Two-electron density-matrix bounds for metaboric acid (HOBO), (12e, 11o)

The model geometry is planar Cs, with these bond lengths in Å: B–O1 1.32; B–O2 1.21; O1–H 0.96. Angles: O1–B–O2 180°, H–O1–B 117°. H is the Coulomb Hamiltonian of 12 electrons in the 11 natural orbitals of a ¹A′ CASSCF/cc-pVDZ solution, with 5 inner orbitals (5 a′) kept full. This finite model is defined by its integrals in double precision, and its lower bounds say nothing about the continuum.

Orbitals (Cs labels; main atomic weights; outer means beyond the valence shells):
1 (a″): O1 2pπ
2 (a′): σ(B–O1); O1 2p 66%, B 2s 18%
3 (a′): σ(O1–H); O1 2p 62%, H 1s 26%
4 (a′): σ(B–O2); O2 2p 65%, B 2p 17%
5 (a″): π(B–O2); O2 2p 79%, B 2p 17%
6 (a′): in-plane π(B–O2); O2 2p 76%, B 2p 20%
7 (a′): in-plane π*(B–O2); B 2p 63%, O2 2p 20%, non-valence 13%
8 (a″): π*(B–O); B 2p 64%, O2 2p 18%, non-valence 11%
9 (a′): σ*(B–O); B 2s 59%, O2 2p 10%, non-valence 15%
10 (a′): σ*(O1–H); H 1s 58%, O1 2p 20%, non-valence 13%
11 (a′): partly outer

The determinant Φ with occupations |22222200000⟩ lies at −175.0891 hartree. E is H's lowest singlet eigenvalue, in millihartree (mEh) from there, and −E will be called the correlation energy. How closely does each positivity condition bound E, and what does it forbid?

Energy bounds are rounded outwards (lower ones down, upper ones up). The gaps and percentages that follow come from the printed numbers, and are rounded down where marked ≥.

⟨H⟩ is linear in the one- and two-electron density matrices (the moments), so its minimum under conditions that every state obeys is a lower bound, here certified in interval arithmetic. The minimizing moments are called the optimum. With annihilators a, occupations n = a†a and their total N, ⟨B†B⟩ ≥ 0 for any linear combination B of monomials aa (D), a†a† (Q) or a†a (G). For aaa (T1) or a†aa (T2), the three-electron terms cancel in ⟨B†B + BB†⟩ ≥ 0. The moments are spin-invariant, and obey the sum rules ⟨X(N − 12)⟩ = ⟨XS_z⟩ = 0 for X = 1 or a†a. So the 12 electrons form 21 singlet and 45 triplet pairs, and the 10 holes 15 and 30. The 2,041 distinct moments fill blocks of these sizes.
operators | A′ | A″
D, Q, spin 0 | 42 | 24
D, Q, spin 1 | 31 | 24
G, spin 0 | 73 | 48
G, spin 1 | 73 | 48
T1, spin 1/2 | 240 | 200
T1, spin 3/2 | 80 | 85
T2, spin 1/2 | 728 | 603
T2, spin 3/2 | 320 | 285

H couples Φ by V = 239 mEh to a function with occupations |22221111000⟩ that lies Δ = 1610 above it, so those two alone reach about Δ/2 − √(V² + Δ²/4) = −35. Full CI (30,744 ¹A′ functions) gives a state Ψ with the leading weights |22222200000⟩ 0.932, |22221111000⟩ 0.011, |22222020000⟩ 0.0078, |22220202000⟩ 0.0065, |22022200020⟩ 0.0058, |22212110100⟩ 0.0052 and occupations 1.994, 1.982, 1.980, 1.977, 1.966, 1.961, 0.040, 0.040, 0.027, 0.020, 0.013. Ψ proves E ≤ −168.569 and is numerically exact, so a lower bound's gap to that is its own slack. Among cheaper upper bounds, CISD (268 functions) gives −156.9, CISDT (1,780 functions) gives −158.7 and CISDTQ (6,862 functions) gives −168.10.

In the ladder, Pauli caps each spin orbital at one electron. An eigenvalue is the least value of a condition's mean square over B with coefficients of norm 1, and the last column has those below −10⁻⁵ of the next two conditions, at each optimum.
conditions | E ≥ | gap | gap over −E | seconds | eigenvalues
D | −19173 | 19004.431 | 11274% | 3.6 | Q −5.0, G −30
D+Pauli | −16099 | 15930.431 | 9450% | 3.6 | Q −1.0, G −10
DQ | −2935 | 2766.431 | 1641% | 3.6 | G −4.0, T1 −0.50
DG | −193.4 | 24.831 | 15% | 4.1 | Q −0.031, T1 −0.028
DQG | −183.04 | 14.471 | 8.6% | 4.5 | T1 −0.0051, T2 −0.011
DQG+T1 | −176.24 | 7.671 | 4.6% | 11 | T2 −0.0049
DQG+T2 | −169.277 | 0.708 | 0.42% | 138 | –
DQG+T1+T2 | −169.277 | 0.708 | 0.42% | 145 | –

D alone lets orbital 4 [σ(B–O2)] hold 4.81 electrons, and Pauli closes 16% of the D gap.

The D+Pauli optimum violates Q, for example on orbital 1 [O1 2pπ]. For B = a†₁↑a†₁↓, B†B = (1−n₁↑)(1−n₁↓) = 1 − n₁↑ − n₁↓ + n₁↑n₁↓ has the mean 0.001 in Ψ, but −0.895 in that optimum. In all, Q closes 83% of the D+Pauli gap. Imposing this inequality alone gives E ≥ −15462, or 4.8% of the gain from Q.

The DQ optimum violates G, for example on orbitals 2 [σ(B–O1)] and 6 [in-plane π(B–O2)]. For B = a†₆↑a₂↓, B†B = n₂↓(1−n₆↑) = n₂↓ − n₂↓n₆↑ has the mean 0.019 in Ψ, but −0.844 in that optimum. In all, G closes 99.5% of the DQ gap. Imposing this inequality alone gives E ≥ −2931, or 0.1% of the gain from G. All of G on these 2 orbitals gives E ≥ −2925, or 0.4% of that gain.

The DG optimum violates Q, for example on orbitals 5 [π(B–O2)] and 8 [π*(B–O)]. Take B₁ = a†₈↑a†₈↓ and B₂ = a†₅↑a†₅↓.
rounded mean of | Ψ | DG
B₁†B₁ = (1−n₈↑)(1−n₈↓) = 1 − n₈↑ − n₈↓ + n₈↑n₈↓ | 0.968 | 0.970
B₂†B₂ = (1−n₅↑)(1−n₅↓) = 1 − n₅↑ − n₅↓ + n₅↑n₅↓ | 0.008 | 0.004
B₁†B₂ = a₈↓a₈↑a†₅↑a†₅↓ = a†₅↑a†₅↓a₈↓a₈↑ | −0.082 | −0.097
In the last column the cross term's size exceeds the Cauchy–Schwarz limit √(0.970×0.004) = 0.062. For B = B₁ + 7B₂, ⟨B†B⟩ = 0.970 + 49×0.004 − 14×0.097 = −0.192, against 0.212 in Ψ. In all, Q closes 42% of the DG gap. Imposing this 2×2 block alone gains next to nothing. All of Q on these 2 orbitals gains next to nothing.

The DQG optimum violates T1, for example on orbitals 1 [O1 2pπ], 5 [π(B–O2)], 6 [in-plane π(B–O2)], 7 [in-plane π*(B–O2)] and 8 [π*(B–O)]. Take B₁ = a₆↓a₅↑a₁↑ and B₂ = a₈↑a₇↓a₁↑ (braces are anticommutators).
rounded mean of | Ψ | DQG
{B₁†, B₁} = n₁↑n₅↑n₆↓ + (1−n₁↑)(1−n₅↑)(1−n₆↓) = 1 − n₁↑ − n₅↑ − n₆↓ + n₁↑n₅↑ + n₁↑n₆↓ + n₅↑n₆↓ | 0.9646 | 0.9646
{B₂†, B₂} = n₁↑n₇↓n₈↑ + (1−n₁↑)(1−n₇↓)(1−n₈↑) | 0.0049 | 0.0033
{B₁†, B₂} = [n₁↑ + (1−n₁↑)]a†₅↑a†₆↓a₈↑a₇↓ = a†₅↑a†₆↓a₈↑a₇↓ | −0.0605 | −0.0662
In the last column the cross term's size exceeds the Cauchy–Schwarz limit √(0.9646×0.0033) = 0.0564. For B = B₁ + 11B₂, ⟨B†B + BB†⟩ = 0.9646 + 121×0.0033 − 22×0.0662 = −0.0925, against 0.2265 in Ψ. In all, T1 closes 47% of the DQG gap. Imposing this 2×2 block alone gains next to nothing. All of T1 on these 5 orbitals gives E ≥ −182.88, or 2.4% of the gain from T1.

The DQG optimum violates T2, for example on orbitals 1 [O1 2pπ], 5 [π(B–O2)], 6 [in-plane π(B–O2)], 7 [in-plane π*(B–O2)] and 8 [π*(B–O)]. Take B₁ = a†₇↓a₅↑a₁↑ and B₂ = a†₆↓a₈↑a₁↑.
rounded mean of | Ψ | DQG
{B₁†, B₁} = n₁↑n₅↑(1−n₇↓) + (1−n₁↑)(1−n₅↑)n₇↓ = n₇↓ + n₁↑n₅↑ − n₁↑n₇↓ − n₅↑n₇↓ | 0.9640 | 0.9636
{B₂†, B₂} = n₁↑(1−n₆↓)n₈↑ + (1−n₁↑)n₆↓(1−n₈↑) | 0.0048 | 0.0022
{B₁†, B₂} = [n₁↑ + (1−n₁↑)]a†₅↑a†₆↓a₈↑a₇↓ = a†₅↑a†₆↓a₈↑a₇↓ | −0.0605 | −0.0662
In the last column the cross term's size exceeds the Cauchy–Schwarz limit √(0.9636×0.0022) = 0.0460. For B = B₁ + 10B₂, ⟨B†B + BB†⟩ = 0.9636 + 100×0.0022 − 20×0.0662 = −0.1404, against 0.2340 in Ψ. In all, T2 closes 95% of the DQG gap. Imposing this 2×2 block alone gives E ≥ −183.01, or 0.2% of the gain from T2. All of T2 on these 5 orbitals gives E ≥ −182.77, or 2.0% of that gain.

The DQG+T1 optimum violates T2, for example on orbitals 1 [O1 2pπ], 4 [σ(B–O2)], 5 [π(B–O2)], 6 [in-plane π(B–O2)], 7 [in-plane π*(B–O2)] and 8 [π*(B–O)]. Take B₁ = a†₇↓a₈↑a₆↑, B₂ = a†₄↓a₅↑a₄↑, B₃ = a†₁↓a₅↑a₁↑ and B₄ = a†₈↓a₈↑a₅↑, with {B₁†, B₂} = {B₁†, B₃} = 0.
rounded mean of | Ψ | DQG+T1
{B₁†, B₁} = n₆↑(1−n₇↓)n₈↑ + (1−n₆↑)n₇↓(1−n₈↑) = n₇↓ − n₆↑n₇↓ + n₆↑n₈↑ − n₇↓n₈↑ | 0.02192 | 0.02285
{B₂†, B₂} = n₄↑(1−n₄↓)n₅↑ + (1−n₄↑)n₄↓(1−n₅↑) | 0.00672 | 0.00625
{B₃†, B₃} = n₁↑(1−n₁↓)n₅↑ + (1−n₁↑)n₁↓(1−n₅↑) | 0.00233 | 0.00267
{B₄†, B₄} = n₅↑n₈↑(1−n₈↓) + (1−n₅↑)(1−n₈↑)n₈↓ | 0.00352 | 0.00235
{B₁†, B₄} = −[n₈↑ + (1−n₈↑)]a†₆↑a†₈↓a₇↓a₅↑ = −a†₆↑a†₈↓a₇↓a₅↑ | −0.00319 | −0.00404
{B₂†, B₃} = [n₅↑ + (1−n₅↑)]a†₁↓a†₄↑a₄↓a₁↑ = a†₁↓a†₄↑a₄↓a₁↑ | −0.00001 | 0.00045
{B₂†, B₄} = −[n₅↑ + (1−n₅↑)]a†₄↑a†₈↓a₈↑a₄↓ = −a†₄↑a†₈↓a₈↑a₄↓ | −0.00091 | −0.00144
{B₃†, B₄} = −[n₅↑ + (1−n₅↑)]a†₁↑a†₈↓a₈↑a₁↓ = −a†₁↑a†₈↓a₈↑a₁↓ | 0.00206 | 0.00199
For B = B₁ + B₂ − 3B₃ + 4B₄, the last column gives ⟨B†B + BB†⟩ = 0.02285 + 0.00625 + 9×0.00267 + 16×0.00235 − 8×0.00404 − 6×0.00045 − 8×0.00144 − 24×0.00199 = −0.00357, against 0.02375 in Ψ. In all, T2 closes 91% of the DQG+T1 gap. Imposing this 4×4 block alone gains next to nothing. All of T2 on these 6 orbitals gives E ≥ −176.19, or 0.7% of the gain from T2.

The optima's moments, here and above, are uncertified. In this selection, n with no arrow counts both spins, and S is an orbital's spin.
rounded mean of | Ψ | DQG+T1+T2 | DQG+T1 | DQG | DQ
n₁ | 1.994 | 1.993 | 1.991 | 1.988 | 1.184
n₂ | 1.982 | 1.982 | 1.981 | 1.979 | 1.003
n₃ | 1.980 | 1.980 | 1.979 | 1.977 | 1.007
n₄ | 1.977 | 1.977 | 1.975 | 1.975 | 1.001
n₅ | 1.966 | 1.965 | 1.963 | 1.961 | 1.362
n₆ | 1.961 | 1.960 | 1.957 | 1.956 | 1.021
n₇ | 0.040 | 0.041 | 0.045 | 0.048 | 1.014
n₈ | 0.040 | 0.041 | 0.042 | 0.043 | 1.409
n₉ | 0.027 | 0.028 | 0.032 | 0.034 | 1.002
n₁₀ | 0.020 | 0.020 | 0.023 | 0.024 | 1.000
n₁₁ | 0.013 | 0.013 | 0.014 | 0.014 | 0.997
a†₇↑a†₇↓a₆↓a₆↑ | −0.090 | −0.091 | −0.096 | −0.097 | −0.022
a†₈↑a†₈↓a₅↓a₅↑ | −0.082 | −0.083 | −0.086 | −0.087 | −0.002
a†₁₀↑a†₁₀↓a₃↓a₃↑ | −0.078 | −0.078 | −0.081 | −0.086 | 0.001
S₅·S₈ | −0.012 | −0.012 | −0.012 | −0.012 | −0.002
S₆·S₇ | −0.012 | −0.012 | −0.012 | −0.012 | 0.043

So −169.277 ≤ E ≤ −168.569. CISD provably holds at least 156.9/183.04 ≥ 85.7% of the correlation energy by DQG, and 156.9/169.277 ≥ 92.6% by DQG+T1+T2.